Bounds on ground-state correlations in the Hubbard model on the simple cubic lattice at n = 1

Spin-½ electrons move on an infinite three-dimensional lattice. The bond vectors, in the lattice basis, are (1,0,0), (0,1,0), (0,0,1). Each site has six bonds.

  H = −Σ_bonds t T_ij + Σ_sites (U/2) q_i²,

with T_ij = Σ_σ (c†_iσ c_jσ + h.c.) and q_i = n_i − 1. Here t = 1 and U = 5. There is n = 1 electron per site, and e is the ground-state energy per site. What can be proved about ⟨q(000)²⟩ and ⟨S(000)·S(001)⟩, with S_i the spin at i, and about other local means, in any ground state averaged over the translations and point symmetries of H? Sites are named by position, so 100 is the site at (1,0,0).

Bounds and proved ranges are rounded outwards (lower ends down, upper ends up), and a tiny safety margin can shift even round values. Percentages and ratios come from the printed numbers.

Averaging also over spin rotations and the particle–hole symmetry changes none of the means bounded here. The state's expectation values (moments) have the given density, and obey four more kinds of constraint. Minimizing and maximizing a mean over all symmetric moments that do so is a semidefinite program, whose dual certifies the range.

Positivity: ⟨O†O⟩ ≥ 0 for every O on one bond, and for all linear combinations of the following. Operators are taken from windows: those of radius 0 and 1, counted in bonds, around the sites 000 001 010 011 100 101 110 111 hold 8 and 32 sites. The largest supplies c_i; b_i. That of radius 0 supplies S_i; {n_i, n_i²}; c_i c_i; c†_i c_j; c_i c_j; q_i c_j; S_i c_j; c†_i c_j c_j; S_i S_j; S_i c_l. Here a pair i, j is a bond; l is two bonds from i; b_iσ = (2n_i,−σ − 1)c_iσ. Adjoints and all spin components are included. Positivity is also imposed for all O on the sites 000 001 010 011. These involve 229 moments and give e ≥ −1.327.

Energy: a ground state lies below every trial state. Uncorrelated sites, filled at random so as to minimize just the on-site terms, have energy 0. A Hartree–Fock state in a doubled cell (local spins up to 0.35, hardly any net spin) gives e ≤ −0.952. Separate rods holding 2/3 of the bonds, in matrix-product states of bond dimension 50, give e ≤ −0.718. So the moments' energy is held below −0.952.

Stationarity: ⟨[H, O]⟩ = 0 for every number-conserving O. A search among O of low degree gave two independent equations with no new moments. An example follows. We write P_ij = c†_i↑ c†_i↓ c_j↓ c_j↑ + h.c., X_ij = Σ_σ (c†_iσ c_jσ + h.c.)(n_i,−σ − ½), Y_ij = Σ_σ (c†_iσ c_jσ + h.c.)(n_i,−σ − n_j,−σ)², S_ij = ½ c†_i σ c_j + h.c. (σ being the Pauli matrices) and R_kij = c†_k↑ c†_k↓ (c_i↓ c_j↑ + c_j↓ c_i↑) + h.c.
O = Σ_σ (n_i,−σ − ½) c†_iσ c_jσ − h.c., with i = 200, j = 100, gives after merging equivalent terms
  −1 + 2⟨q(100)²⟩ − ⟨q(100) q(200)⟩ + 4⟨S(100)·S(200)⟩ + 2⟨P(100,200)⟩ + 2.5⟨Y(100,200)⟩ + 4⟨X(100,201)⟩ + ⟨X(000,200)⟩ − 2⟨q(200) T(100,201)⟩ + 8⟨S(200)·S(100,201)⟩ + 4⟨R(200,100,201)⟩ − 0.5⟨q(200) T(100,300)⟩ + 2⟨S(200)·S(100,300)⟩ + ⟨R(200,100,300)⟩ = 0.
Without stationarity, the moments found at the lowest and highest ⟨q(000)²⟩ make it −1.63 and 1.50.

Stability: the state is a ground state of H − μN for some chemical potential μ, so ⟨O†[H − μN, O]⟩ ≥ 0. This is imposed for linear combinations of one-site operators from the window of radius 0. Particle–hole symmetry allows μ = 0, so they may add or remove particles. Stability raises the bound on e to −1.326. For Hermitian O it is the sum rule ⟨[O, [H, O]]⟩ ≥ 0:
  O = q(000) gives 6⟨T(000,001)⟩ ≥ 0.

The table has the proved ranges as constraints are added, and then as some are weakened again.
constraints | ⟨q(000)²⟩ | ⟨S(000)·S(001)⟩ | seconds
single bonds and energy | 0.006 to 0.921 | −0.746 to 0.132 | <0.1
positivity and energy | 0.067 to 0.521 | −0.340 to 0.095 | 4
+ stationarity | 0.108 to 0.504 | −0.318 to 0.095 | 3
+ stability | 0.108 to 0.503 | −0.318 to 0.095 | 3
no energy ceiling | 0.007 to 0.555 | −0.364 to 0.239 | 3
no energy ceiling and no stability | 0.000 to 1.000 | −0.366 to 0.250 | 2
For ⟨q(000)²⟩, stationarity narrows the range by 13%. With no ceiling it is 1.4 times as wide, and there stability cuts 45% of the range. For ⟨S(000)·S(001)⟩, stationarity narrows the range by 5.1%. With no ceiling it is 1.5 times as wide.

With all constraints, the proved ranges are these, beside uncertified values.
mean | bonds apart | proved range | best trial state
⟨q(000)²⟩ | 0 | 0.108 to 0.503 | 0.258
⟨T(000,001)⟩ | 1 | 0.408 to 0.746 | 0.533
⟨S(000)·S(001)⟩ | 1 | −0.318 to 0.095 | −0.148
⟨S(000)·S(011)⟩ | 2 | −0.191 to 0.196 | 0.121
⟨q(000) q(001)⟩ | 1 | −0.219 to 0.143 | −0.035
⟨q(000) q(011)⟩ | 2 | −0.141 to 0.297 | −0.001
⟨P(000,001)⟩ | 1 | −0.089 to 0.160 | 0.035

The sign of the spin correlation is left open for ⟨S(000)·S(001)⟩ and ⟨S(000)·S(011)⟩. The energy itself is known to 39% of the 0.952 gained over the uncorrelated sites: −1.326 ≤ e ≤ −0.952.